Low levels of the attractive Hellmann potential, bounded by tangent power laws

In the continuum in three dimensions, H = −½∇² + V(r) in atomic units, with V(r) = −(1 + 0.5e^(−5r))/r. A level (n,ℓ) has n radial nodes and angular momentum ℓ. Bound (0,0), (0,1), (0,2), (1,1), (1,2), (2,1) and (3,0), with errors relative to each level's binding energy.

Bounds are rounded outwards (lower ones down, upper ones up). Errors and gaps come from the printed numbers.

Here V′ = 1/r² + 0.5(1 + 5r)e^(−5r)/r² is positive, and V″ = (−1/r³ − 5/r² − 12.5/r)e^(−5r) − 2/r³. If V is a convex function of h(r), each tangent c + a h lies below V and bounds every level from below, by min–max. Concavity gives upper bounds. Any contact radius t is valid. The tables round the best t, and give the tangent's a and c, the level in the potential a h, and the bound that results. Errors are measured from the middle of the node count's intervals, in the last table.

For h = −1/r, rV″ + 2V′ = −12.5e^(−5r) is negative, so V is concave in h. Then a = 1 + 0.5(1 + 5t)e^(−5t) and c = 2.5e^(−5t). The Coulomb levels give E ≤ c − 0.5a²/N², with N = n + ℓ + 1. This is best where t³V′ = t + 0.5t(1 + 5t)e^(−5t) equals N².
level | N | t | a | c | level of a h | upper | error
(0,0) | 1 | 0.98 | 1.022 | 0.0186 | −0.5222 | −0.503 | 8.2%
(0,1) | 2 | 4 | 1.00000002 | 0.00000001 | −0.12500001 | −0.125000 | 0.078%
(0,2) | 3 | 9 | 1.0000000 | 7×10⁻²⁰ | −0.055555556 | −0.05555555 | 0.00028%
(1,1) | 3 | 9 | 1.00000 | 7×10⁻²⁰ | −0.0555556 | −0.055555 | 0.062%
(1,2) | 4 | 16 | 1.00000000 | 5×10⁻³⁵ | −0.0312500000 | −0.031249999 | 0.00028%
(2,1) | 4 | 16 | 1.00000 | 5×10⁻³⁵ | −0.0312500 | −0.031249 | 0.051%
(3,0) | 4 | 16 | 1.0000 | 5×10⁻³⁵ | −0.031250 | −0.03124 | 2.1%

For h = −1/r^(3/2), rV″ + 5V′/2 = 0.5/r² − 0.25(1 + 10r)(5r − 1)e^(−5r)/r² is positive, so V is convex in h. Then a = 2√t/3 + √t (1 + 5t)e^(−5t)/3 and c = (5/3 − 1/(6t))e^(−5t) − 1/(3t). By scaling, E ≥ c + 0.5ε(2a)⁴, where ε is a node-count bound for −∇² − 1/r^(3/2).
level | ε | t | a | c | level of a h | lower | error
(0,0) | −0.29863 | 0.65 | 0.5818 | −0.4581 | −0.2737 | −0.732 | 34%
(0,1) | −0.0026538 | 3.4 | 1.2293 | −0.0980 | −0.0485 | −0.147 | 18%
(0,2) | −0.00019705 | 8.1 | 1.8974 | −0.04115 | −0.02043 | −0.0616 | 11%
(1,1) | −0.00043492 | 6.2 | 1.660 | −0.05376 | −0.02642 | −0.0802 | 44%
(1,2) | −0.000055882 | 12.4 | 2.3476 | −0.02688 | −0.01358 | −0.0405 | 30%
(2,1) | −0.00011355 | 9.8 | 2.087 | −0.03401 | −0.01723 | −0.0513 | 64%
(3,0) | −0.00030303 | 7 | 1.7638 | −0.04762 | −0.02346 | −0.0711 | 123%

From below, V ≥ −1.5/r gives E ≥ −1.125/N²: −1.125 for (0,0), −0.282 for (0,1), −0.1250 for (0,2), −0.1250 for (1,1), −0.0704 for (1,2), −0.0704 for (2,1) and −0.0704 for (3,0).

A validated node count gives the true levels. They are shown with the gap between the best bounds above, the uncertified mean radius, and the local power 1 + rV″/V′ there:
level | E between | envelope gap | ⟨r⟩ | power
(0,0) | −0.5479 and −0.5478 | 42% | 1.38 | −1.02
(0,1) | −0.1250982 and −0.1250980 | 18% | 4.99 | −1.00
(0,2) | −0.05555571 and −0.05555570 | 11% | 10.5 | −1.00
(1,1) | −0.0555895 and −0.0555894 | 44% | 12.5 | −1.00
(1,2) | −0.03125009 and −0.03125008 | 30% | 21.0 | −1.00
(2,1) | −0.0312650 and −0.0312649 | 64% | 23.0 | −1.00
(3,0) | −0.031921 and −0.031920 | 123% | 23.5 | −1.00

Of the six steps between these levels in order of energy, the envelopes prove (0,0) < (0,1) and (0,1) < (1,1). Concavity in −1/r itself (Baumgartner–Grosse–Martin) puts (1,1) below (0,2), (2,1) below (1,2) and (3,0) below (2,1), in fact by 0.000034, 0.000015 and 0.00066.